Limits on short-range order in an alloy on the breathing pyrochlore lattice

The infinite breathing pyrochlore lattice has sites (0,0,0), (2,2,0), (2,0,2), (0,2,2), repeated with periods (5,5,0), (5,0,5) and (0,5,5), with metric R² = x² + y² + z². A fraction θ of the sites hold solute atoms (n = 1), and the rest host atoms (n = 0). Each symmetry class of pairs has a mean P = ⟨nᵢnⱼ⟩ and a Warren–Cowley parameter α = (P − θ²)/(θ − θ²).

class | R² | example | pairs per site
1 | 8 | (0,0,0) to (2,2,0) | 3/2
2 | 18 | (−3,−3,0) to (0,0,0) | 3/2
4 | 50 | (0,0,0) to (−5,5,0) | 3
4′ | 50 | (0,0,0) to (5,5,0) | 3

Bound α₄′ from both sides, over all arrangements with (θ, α₁, α₂, α₄) = (1/4, 0.25, 0.25, −0.3), (1/4, 0.6, −0.3, −0.2) or (1/2, 0.8, −0.3, −0.3).

An inequality that holds in every state of a small cluster can be averaged over all the cluster's symmetry images. That makes it a linear constraint on the moments (θ, P₁, P₂, P₄, P₄′) in any configuration, periodic or not. Below, a, b, c, … are the values on a cluster's sites, in order, and brackets give the classes of their pairs. Coexisting domains of periodic structures attain any weighted mean of their moments.

For (1/4, 0.25, 0.25, −0.3), P = (1 + 3α)/16.
Trivially P₁ ≥ 0, so α₁ ≥ −1/3. Let I be solute atoms only where x + y ≡ 0 mod 5 (4-site cell, space group R3m), with moments (1/4, 0, 0, 1/4, 1/4). Pure I attains it.
On the pair a (0,0,0), b (2,2,0) [in class 1], L₁ = ⟨b(1−a)⟩ = θ − P₁ ≥ 0.
P₁ = θ − L₁ ≤ 1/4, so α₁ ≤ 1. Let II be the pure host, with moments (0, 0, 0, 0, 0). Let III be the pure solute, with moments (1, 1, 1, 1, 1). The mixture (3/4) II + (1/4) III attains it.

Now fix α₁ = 0.25, so that P₁ = 7/64.
Trivially P₂ ≥ 0, so α₂ ≥ −1/3. Let IV be solute atoms only at (5,2,−3), (0,0,0), (−8,2,0), (−8,0,2), (0,2,2), (5,0,5), (7,2,5), (−3,0,7), with periods (10,10,0), (10,0,10), (0,10,10) (32-site cell, space group I-4c2), with moments (1/4, 1/12, 0, 0, 1/12). Let V be solute atoms only at (0,0,0), (2,2,0), (2,0,2), (0,2,2), with periods (10,0,0), (0,10,0), (0,0,10) (16-site cell, space group P-43m), with moments (1/4, 1/4, 0, 0, 0). The mixture (27/32) IV + (5/32) V attains it.
On (−3,−3,0), (0,0,0) [in class 2], L₂ = ⟨a(1−b)⟩ = θ − P₂ ≥ 0.
P₂ = θ − L₂ ≤ 1/4, so α₂ ≤ 1. Let VI be solute atoms only at (0,−3,−3), (−3,0,−3), (−3,−3,0), (0,0,0), with periods (10,0,0), (0,10,0), (0,0,10) (16-site cell, space group P-43m), with moments (1/4, 0, 1/4, 0, 0). The mixture (21/64) II + (9/16) VI + (7/64) III attains it.

Now fix α₂ = 0.25, so that P₁ = 7/64 and P₂ = 7/64.
Trivially P₄ ≥ 0, so α₄ ≥ −1/3. Let VII be solute atoms only at (5,2,−3), (0,0,0), (−3,7,0), (−8,0,2), (0,2,2), (5,0,5), (−3,2,5), (−3,0,7), with periods (10,10,0), (10,0,10), (0,10,10) (32-site cell, space group P1), with moments (1/4, 1/12, 1/24, 0, 1/12). The mixture (19/48) VI + (1/4) VII + (17/48) V attains it.
On (0,0,0), (−5,5,0) [in class 4], L₃ = ⟨b(1−a)⟩ = θ − P₄ ≥ 0.
P₄ = θ − L₃ ≤ 1/4, so α₄ ≤ 1. Let VIII be solute atoms only where y ≡ 0 mod 5 (4-site cell, space group Imm2), with moments (1/2, 1/6, 1/6, 1/2, 1/2). The mixture (69/128) II + (27/64) VIII + (5/128) III attains it.

Now fix α₄ = −0.3, so that P₁ = 7/64, P₂ = 7/64 and P₄ = 1/160.
Trivially P₄′ ≥ 0, so α₄′ ≥ −1/3. Let IX be solute atoms only at (5,2,−3), (0,0,0), (−3,5,2), (2,−3,5), with periods (10,0,0), (0,10,0), (0,0,10) (16-site cell, space group P2₁3), with moments (1/4, 0, 0, 0, 0). Let X be solute atoms only at (−3,−3,0), (0,0,0), (−8,2,0), (−5,5,0), (2,0,2), (0,2,2), (7,5,2), (5,7,2), (0,−5,5), (2,−3,5), (−5,0,5), (−3,2,5), (0,−3,7), (−3,0,7), (5,2,7), (2,5,7), with periods (10,10,0), (10,0,10), (0,10,10) (32-site cell, space group F-43m), with moments (1/2, 1/4, 1/4, 1/2, 0). The mixture (1/80) II + (1/8) IX + (17/40) VI + (17/40) V + (1/80) X attains it.
On the regular tetrahedron a (0,0,0), b (−5,5,0), c (−5,0,5), d (0,5,5) [ab, ac, bc in class 4; ad, bd, cd in 4′], the integer N = a+b+c−d has ⟨N⟩ = 2θ and ⟨N²⟩ = 4θ + 6P₄ − 6P₄′, so N(N−1) ≥ 0 gives L₄ = θ + 3P₄ − 3P₄′ ≥ 0.
P₄′ = (θ + 3P₄ − L₄)/3 ≤ 43/480, so α₄′ ≤ 13/90. Let XI be solute atoms only at (−3,0,−3), (5,2,−3), (0,0,0), (−8,2,0), (5,5,0), (−3,7,0), (0,−3,7), (2,5,7), with periods (10,10,0), (10,0,10), (0,10,10) (32-site cell, space group I-4c2), with moments (1/4, 0, 1/12, 0, 1/12). Let XII be solute atoms only at (5,2,−3), (2,5,−3), (0,0,0), (2,2,0), (5,5,0), (2,0,2), (0,2,2), (2,−3,5), with periods (10,10,0), (10,0,10), (0,10,10) (32-site cell, space group Cm), with moments (1/4, 7/48, 7/48, 0, 1/12). Let XIII be solute atoms only at (0,−3,−3), (2,5,−3), (−3,−3,0), (0,0,0), (2,2,0), (5,5,0), (2,0,2), (0,2,2), with periods (5,0,5), (5,10,−5), (−5,10,5) (16-site cell, space group Pm), with moments (1/2, 3/8, 3/8, 1/6, 1/3). The mixture (3/80) II + (19/100) XI + (19/100) IV + (109/200) XII + (3/80) XIII attains it. These bounds on α₄′ span 36% of a lone pair's range, −1/3 to 1.

For (1/4, 0.6, −0.3, −0.2), P = (1 + 3α)/16, so P₁ = 7/40, P₂ = 1/160 and P₄ = 1/40.
Trivially P₄′ ≥ 0, so α₄′ ≥ −1/3. Let XIV be solute atoms only at (7,0,−3), (0,0,0), (2,2,0), (2,0,2), (0,2,2), (−3,0,7), with periods (10,5,−5), (10,−5,5), (5,10,5) (24-site cell, space group Cm), with moments (1/4, 1/6, 0, 1/8, 0). The mixture (1/40) II + (29/120) IX + (1/10) XIV + (73/120) V + (1/40) X attains it.
On a (−3,0,−3), b (2,5,−3), c (−3,−3,0), d (0,0,0), e (2,2,0), f (5,5,0), g (2,0,2), k (2,−3,5), l (5,0,5), add these lines, whose means follow the arrows:
  d + e + g → 3θ
  −(de + dg + eg) → −3P₁
  ac + ad + be + bf + cd + ef + gk + gl + kl → 9P₂
  ab + ck + fl → 3P₄
  −(ag + bg + ce + df + dl + ek) → −6P₄′
Over 2⁹ states the least sum is 0, so L₅ = θ − P₁ + 3P₂ + P₄ − 2P₄′ ≥ 0.
P₄′ = (θ − P₁ + 3P₂ + P₄ − L₅)/2 ≤ 19/320, so α₄′ ≤ −1/60. Let XV be solute atoms only at (5,−3,−8), (−5,0,−5), (−3,2,−5), (2,7,−5), (−3,0,−3), (−5,2,−3), (−5,−5,0), (−10,0,0), (0,0,0), (−8,2,0), (2,2,0), (−3,7,0), (−3,−5,2), (−8,0,2), (2,0,2), (−10,2,2), (0,2,2), (−5,7,2), (−3,2,5), (5,10,5), (2,−5,7), (−3,0,7), (−5,2,7), with periods (10,10,−10), (5,5,20), (−5,20,5) (100-site cell, space group P1), with moments (23/100, 23/150, 2/75, 1/20, 7/75). Let XVI be solute atoms only at (0,2,−8), (0,7,−3), (2,−8,0), (0,0,0), (−8,2,0), (2,2,0), (−3,7,0), (7,7,0), (0,−8,2), (2,0,2), (0,2,2), (0,7,7), with periods (5,0,5), (10,10,−10), (−10,10,10) (32-site cell, space group Amm2), with moments (3/8, 3/16, 1/12, 3/16, 1/4). The mixture (5/32) XV + (1/20) I + (11/40) IV + (79/160) V + (1/40) XVI only reaches −1/30. These bounds on α₄′ span 24% of a lone pair's range, −1/3 to 1. They rule out α₄′ = 0.

For (1/2, 0.8, −0.3, −0.3), P = (1 + α)/4, so P₁ = 9/20, P₂ = 7/40 and P₄ = 7/40.
On (5,−5,0), (0,0,0), (5,0,5) [ab in 4; ac, bc in 4′], (a+b+c−1)(a+b+c−2) ≥ 0 gives L₆ = 1 − 3θ + P₄ + 2P₄′ ≥ 0.
P₄′ = (3θ + L₆ − 1 − P₄)/2 ≥ 13/80, so α₄′ ≥ −7/20. Let XVII be solute atoms only where 2x + y ≡ 0, 1, 2, 9 mod 10 (8-site cell, space group C222₁), with moments (1/2, 1/6, 1/6, 1/6, 1/6). Let XVIII be solute atoms only where y ≡ 0, 7 mod 10 (8-site cell, space group P-4m2), with moments (1/2, 1/6, 1/2, 1/6, 1/6). Let XIX be solute atoms only where y ≡ 0 mod 2 (8-site cell, space group P-4m2), with moments (1/2, 1/2, 1/6, 1/6, 1/6). The mixture (9/80) XVII + (3/160) XVIII + (1/40) X + (27/32) XIX attains it.
On a (2,−3,−5), b (5,0,−5), c (7,2,−5), d (2,−5,−3), e (0,−3,−3), f (7,0,−3), g (5,2,−3), k (5,−5,0), l (7,−3,0), m (0,0,0), o (10,0,0), p (2,2,0), r (5,5,0), s (7,−5,2), t (5,−3,2), u (2,0,2), v (0,2,2), w (5,0,5), add:
  2(c + s + v) + b + k + m − (a + d + e + f + g + l + p + t + u) → 0
  −(bc + bf + bg + kl + ks + kt + mp + mu + mv) → −9P₁
  ab + dk + em + fl + fo + gp + gr + lo + pr + tu + tw + uw → 12P₂
  al + ap + bk + bm + df + du + eg + et + fu + gt + km + lp → 12P₄
  −(ac + bo + br + cl + cp + ds + ev + fs + gv + ko + kw + mr + mw + su + tv) → −15P₄′
Over 2¹⁸ states the least sum is −3, so L₇ = 1 − 3P₁ + 4P₂ + 4P₄ − 5P₄′ ≥ 0.
P₄′ = (1 − 3P₁ + 4P₂ + 4P₄ − L₇)/5 ≤ 21/100, so α₄′ ≤ −4/25. Let XX be solute atoms only at (0,7,−3), (−3,−3,0), (0,0,0), (−8,0,2), (0,2,2), (0,5,5), (2,7,5), (−3,0,7), with periods (5,−5,0), (5,5,10), (5,5,−10) (16-site cell, space group C2), with moments (1/2, 1/6, 1/6, 1/6, 1/3). Let XXI be solute atoms only at (2,0,−18), (2,−5,−13), (0,−3,−13), (2,5,−13), (0,7,−13), (0,−8,−8), (0,−3,−3), (5,−5,0), (−13,−3,0), (0,0,0), (20,0,0), (−18,2,0), (−8,2,0), (2,2,0), (5,5,0), (15,5,0), (7,7,0), (17,7,0), (0,10,0), (0,−8,2), (−13,−5,2), (−3,−5,2), (−18,0,2), (2,0,2), (0,2,2), (−8,10,2), (2,10,2), (0,−3,7), (0,2,12), (0,−5,15), (0,−3,17), (0,2,22), with periods (5,0,5), (0,20,0), (20,10,−20) (64-site cell, space group P1), with moments (1/2, 5/16, 3/16, 25/96, 1/3). Let XXII be solute atoms only at (0,−5,−5), (2,−3,−5), (−5,0,−5), (−3,2,−5), (7,2,−5), (2,7,−5), (2,−5,−3), (0,−3,−3), (−3,0,−3), (−5,2,−3), (2,−8,0), (−5,−5,0), (5,−5,0), (−3,−3,0), (7,−3,0), (0,0,0), (10,0,0), (−8,2,0), (2,2,0), (−5,5,0), (−3,7,0), (0,10,0), (−3,−5,2), (7,−5,2), (−5,−3,2), (2,0,2), (0,2,2), (10,2,2), (−5,7,2), (2,10,2), (5,0,5), (0,5,5), with periods (10,10,10), (10,−10,10), (−10,10,10) (64-site cell, space group Fmm2), with moments (1/2, 3/8, 11/48, 5/24, 5/16). The mixture (39/460) XX + (4/115) XXI + (14/115) XXII + (349/460) XIX only reaches −21/115. These bounds on α₄′ span 9.5% of a lone pair's range, −1 to 1. They rule out α₄′ = 0.

The searches whose results were kept took 1 s.